Quantum bond vibrations in a C₁₈H₁₂ skeleton with one five-membered ring, one six-membered ring and two seven-membered rings

In a Su–Schrieffer–Heeger model without Coulomb terms, 18 π electrons in all, each of spin ½, move on 18 carbon atoms, bonded along 1–2–3–4–5–1, 3–10–9–8–7–6–4, 7–18–17–16–15–8, 9–11–12–13–14–15. The one-electron matrix h has −t on each of the 21 bonds, and each t is the coordinate of its own untruncated oscillator, with the potential (t − 1)²/κ and the quantum ω. In units of an unstrained bond's hopping, κ = 0.4 and ω = 0.1. Enclose the ground energy E, counted from the free oscillators' zero-point energy.

Bounds are rounded outwards (lower ones down, upper ones up), and both terms of a bond's energy are rounded so as to lower it. The tables' gaps come from the printed numbers.

At t = 1, det(x + h) = x¹⁸ − 21x¹⁶ + 180x¹⁴ − 2x¹³ − 817x¹² + 24x¹¹ + 2130x¹⁰ − 104x⁹ − 3231x⁸ + 196x⁷ + 2749x⁶ − 142x⁵ − 1194x⁴ + 6x³ + 221x² + 14x − 9. The occupied Hückel levels are −2.479, −2.156, −1.814, −1.566, −1.324, −1.133, −0.919, −0.706, −0.187, which give −24.568. A Lewis structure that doubles 1–5, 2–3, 4–6, 7–18, 8–15, 9–10, 11–12, 13–14, 16–17, at t = 1.4, gives E ≤ −9·2.4 = −21.6.

At any geometry the electrons' energy is at least −tr|X|, with X = h − μ, and tr|X| ≤ tr(A + XA⁻¹X)/2 for every matrix A > 0. That is quadratic in the t's, so H lies above a set of softened harmonic oscillators. For μ = 0 and a diagonal A, each atom adds −A/2. A bond gains −ct², with c the mean of 1/A on its two atoms, and its ground energy is −c/(1 − κc) + (ω/2)(√(1 − κc) − 1).
A = 1.9, as in McClelland's bound, gives E ≥ −18·0.95 − 21(0.6667 + 0.0056) = −31.2183. Better, take A = 1.8 on the twelve atoms with two bonds and 2.2 on the six atoms with three bonds:
seven bonds of type 2–2: c = 5/9, 1 − κc = 7/9, energy −0.7143 − 0.006
ten bonds of type 2–3: c = 50/99, 1 − κc = 79/99, energy −0.633 − 0.0054
four bonds of type 3–3: c = 5/11, 1 − κc = 9/11, energy −0.5556 − 0.0048
So E ≥ −(12·1.8 + 6·2.2)/2 − 7·0.7203 − 10·0.6384 − 4·0.5604 = −31.0677.

From above, relaxing the bonds to t = 1 + κp, with p the bond order, moves the levels to −3.03, −2.65, −2.26, −1.93, −1.66, −1.42, −1.14, −0.89, −0.28, at an elastic cost of 2.970. From the unrounded levels, that determinant gives E ≤ −27.522, and mixing in states with one phonon and one electron–hole pair gives E ≤ −27.570 (20 ms). The unrounded levels' HOMO–LUMO gap goes from 0.536 to 0.728. The tables give upper minus lower bound relative to the upper bound's gain over Hückel, here 3.002. The choice A = |X|, with μ at the Fermi level, makes the inequality exact at one geometry. At the relaxed one its diagonal is 1.66, 1.56, 1.92, 1.93, 1.56, 1.47, 1.96, 1.84, 1.91, 1.51, 1.57, 1.62, 1.63, 1.56, 1.94, 1.59, 1.69, 1.59. The first two rows are worked above, and each later bound is a separate certificate with a full matrix A.
A | E ≥ | gap
a number | −31.2183 | 122%
by number of bonds | −31.0677 | 117%
|X| with every t ≈ 1.23 | −27.787 | 7.2%
|X| at the relaxed geometry | −27.732 | 5.4%
optimized (0.3 s) | −27.727 | 5.2%

At the relaxed geometry the comparison potential touches the true one and is convex, so for classical nuclei that geometry is the global minimum (to 10⁻⁶ in energy). The optimized A leaves frequencies of 0.71 to 0.90 times ω. Against the determinant it loses 0.205, 2.1% of that in the potential's minimum and 97.9% in zero-point energy, while the phonon admixture gains 0.048. Uncertified:
bonds | Hückel p | relaxed t | mean t in the lower bound
1–2 | 0.63 | 1.25 | 1.25
1–5 | 0.68 | 1.28 | 1.27
2–3 | 0.60 | 1.25 | 1.24
3–4 | 0.40 | 1.15 | 1.15
3–10 | 0.59 | 1.23 | 1.23
4–5 | 0.55 | 1.22 | 1.22
4–6 | 0.64 | 1.27 | 1.26
6–7 | 0.54 | 1.21 | 1.21
7–8, 8–15 | 0.52 | 1.21 | 1.21
7–18 | 0.56 | 1.22 | 1.22
8–9 | 0.49 | 1.19 | 1.19
9–10 | 0.61 | 1.26 | 1.25
9–11 | 0.49 | 1.18 | 1.19
11–12 | 0.75 | 1.32 | 1.31
12–13 | 0.54 | 1.19 | 1.20
13–14 | 0.76 | 1.32 | 1.31
14–15 | 0.47 | 1.17 | 1.18
15–16 | 0.62 | 1.25 | 1.25
16–17 | 0.64 | 1.25 | 1.25
17–18 | 0.69 | 1.28 | 1.28

one change | range of relaxed t | E ≥, relaxed A | E ≥, optimized A | E ≤ | gap
ω = 0.03 | as above | −27.586 | −27.585 | −27.537 | 1.6%
ω = 0.3 | as above | −28.150 | −28.110 | −27.651 | 15%
ω = 0.5 | as above | −28.568 | −28.472 | −27.718 | 24%
ω = 1 | as above | −29.613 | −29.311 | −27.848 | 45%
κ = 0.1 | 1.04 to 1.08 | −25.362 | −25.361 | −25.318 | 5.7%
κ = 0.2 | 1.08 to 1.16 | −26.154 | −26.152 | −26.068 | 5.6%
κ = 0.3 | 1.11 to 1.24 | −26.944 | −26.940 | −26.819 | 5.4%
κ = 1.2 | 1.39 to 2.05 | −34.040 | −34.016 | −33.639 | 4.2%
κ = 1.5 | 1.46 to 2.34 | unstable | −36.399 | −35.962 | 3.8%